The order of the low levels of BeH₂⁴⁺ (isosceles triangle with apex angle 45°, R = 1.25 bohr)

Two electrons move in the continuum around fixed nuclei: Be and H(2) are each a distance R from H(1), at an angle of 45°, where R = 1.25. In atomic units Ĥ = h₁ + h₂ + 1/r₁₂, with h = −∇²/2 − 4/r_Be − 1/r_H(1) − 1/r_H(2). Energies omit the nuclear repulsion, 4/0.9567 + 1/1.25 + 4/1.25 ≈ 8.181. The point group is Cs, with Be at (0.31, 0, 0), H(1) at (−0.79, −0.60, 0) and H(2) at (−0.44, 0.60, 0). Levels are numbered 1¹A′, 2¹A′, … in each sector. How much of their order can be proved?

Bounds are rounded outwards (lower ones down, upper ones up). Gaps come from the printed numbers.

The states of h below −1.43 are counted by the eigenvalues above 1 of its Birman–Schwinger kernel. Expanding that in 1518 Sturmians, with a bound on the rest, shows that eigenvalue number 15 is at most 0.92, so there are only 14: 10×a′ + 4×a″. Gaussian orbitals |i⟩ approximate those, and 10×a′ + 4×a″ more allow for correlation. Bounds on their residuals prove h ≥ Σ eᵢ|i⟩⟨i| − 1.43(1 − P), where P projects on all 28. These are the main ones used below, with their radius about the centre of charge, their mean inverse distance from each kind of centre (which shows where they sit) and their e:

orbital | √⟨r²⟩ | ⟨1/r_Be⟩ | ⟨1/r_H(1)⟩ | ⟨1/r_H(2)⟩ | e
1a′ | 0.518 | 3.98 | 0.81 | 1.07 | −9.866
2a′ | 1.03 | 1.21 | 1.19 | 1.47 | −4.366
3a′ | 1.14 | 1.09 | 1.02 | 1.07 | −3.782
1a″ | 1.18 | 1.12 | 0.72 | 0.85 | −3.469
4a′ | 1.5 | 1.10 | 0.54 | 0.64 | −3.121

Without repulsion a configuration has its bare energy, the sum of its e. A state with an electron outside P is only known to lie above −9.866 − 1.43 = −11.296, a ceiling on every bound from these orbitals. Bazley's projection restores part of the repulsion: by Cauchy–Schwarz, 1/r₁₂ is at least the operator that is (Q r₁₂ Q)⁻¹ on a set Q of configurations and 0 elsewhere, so that replacement lowers every level. Here Q holds all 784 products, and the true Ĥ in the same space gives upper bounds (12 s). Each gap is relative to the level's distance below the one-electron ion at −9.864.

level | leading configuration (uncertified) | its bare energy | lower | upper | gap
1¹A′ | (1a′)² 98% | −9.866 − 9.866 = −19.732 | −17.555 | −17.385 | 2.3%
1³A′ | 1a′ 2a′ 98% | −9.866 − 4.366 = −14.232 | −13.313 | −13.297 | 0.47%
2¹A′ | 1a′ 2a′ 95% | −9.866 − 4.366 = −14.232 | −13.156 | −13.100 | 1.7%
2³A′ | 1a′ 3a′ 97% | −9.866 − 3.782 = −13.648 | −12.724 | −12.710 | 0.49%
3¹A′ | 1a′ 3a′ 95% | −9.866 − 3.782 = −13.648 | −12.632 | −12.601 | 1.1%
1³A″ | 1a′ 1a″ 97% | −9.866 − 3.469 = −13.335 | −12.407 | −12.393 | 0.55%
1¹A″ | 1a′ 1a″ 94% | −9.866 − 3.469 = −13.335 | −12.315 | −12.284 | 1.3%
3³A′ | 1a′ 4a′ 97% | −9.866 − 3.121 = −12.987 | −12.165 | −12.155 | 0.44%
4¹A′ | 1a′ 4a′ 93% | −9.866 − 3.121 = −12.987 | −12.062 | −12.030 | 1.5%

The same calculation puts every other level at −11.430 or above, so exactly 5·1 + 4·3 = 17 states lie lower, counting each level's spin and spatial degeneracy. The proved order is 1¹A′ < 1³A′ < 2¹A′ < 2³A′ < 3¹A′ < 1³A″ < 1¹A″ < 3³A′ < 4¹A′.

Separate Temple–Lehmann bounds with correlated Gaussians narrow 1¹A′ to [−17.3948329, −17.3948193], 1³A′ to [−13.301723, −13.300874] and 1³A″ to [−12.395453, −12.394957].

Where one configuration makes up at least half of both a triplet and a singlet of the same symmetry, the best of these enclosures test Hund's rule. The means are those of the pure configuration in each spin:

configuration | levels | ⟨r₁₂⟩ | ⟨1/r₁₂⟩ | singlet − triplet | lower level
1a′ 2a′ | 1³A′, 2¹A′ | 1.21, 1.13 | 0.967, 1.21 | [0.144874, 0.201723] | triplet
1a′ 3a′ | 2³A′, 3¹A′ | 1.21, 1.13 | 0.979, 1.14 | [0.078, 0.123] | triplet
1a′ 1a″ | 1³A″, 1¹A″ | 1.20, 1.12 | 0.994, 1.17 | [0.079957, 0.111453] | triplet
1a′ 4a′ | 3³A′, 4¹A′ | 1.36, 1.32 | 0.874, 1.06 | [0.093, 0.135] | triplet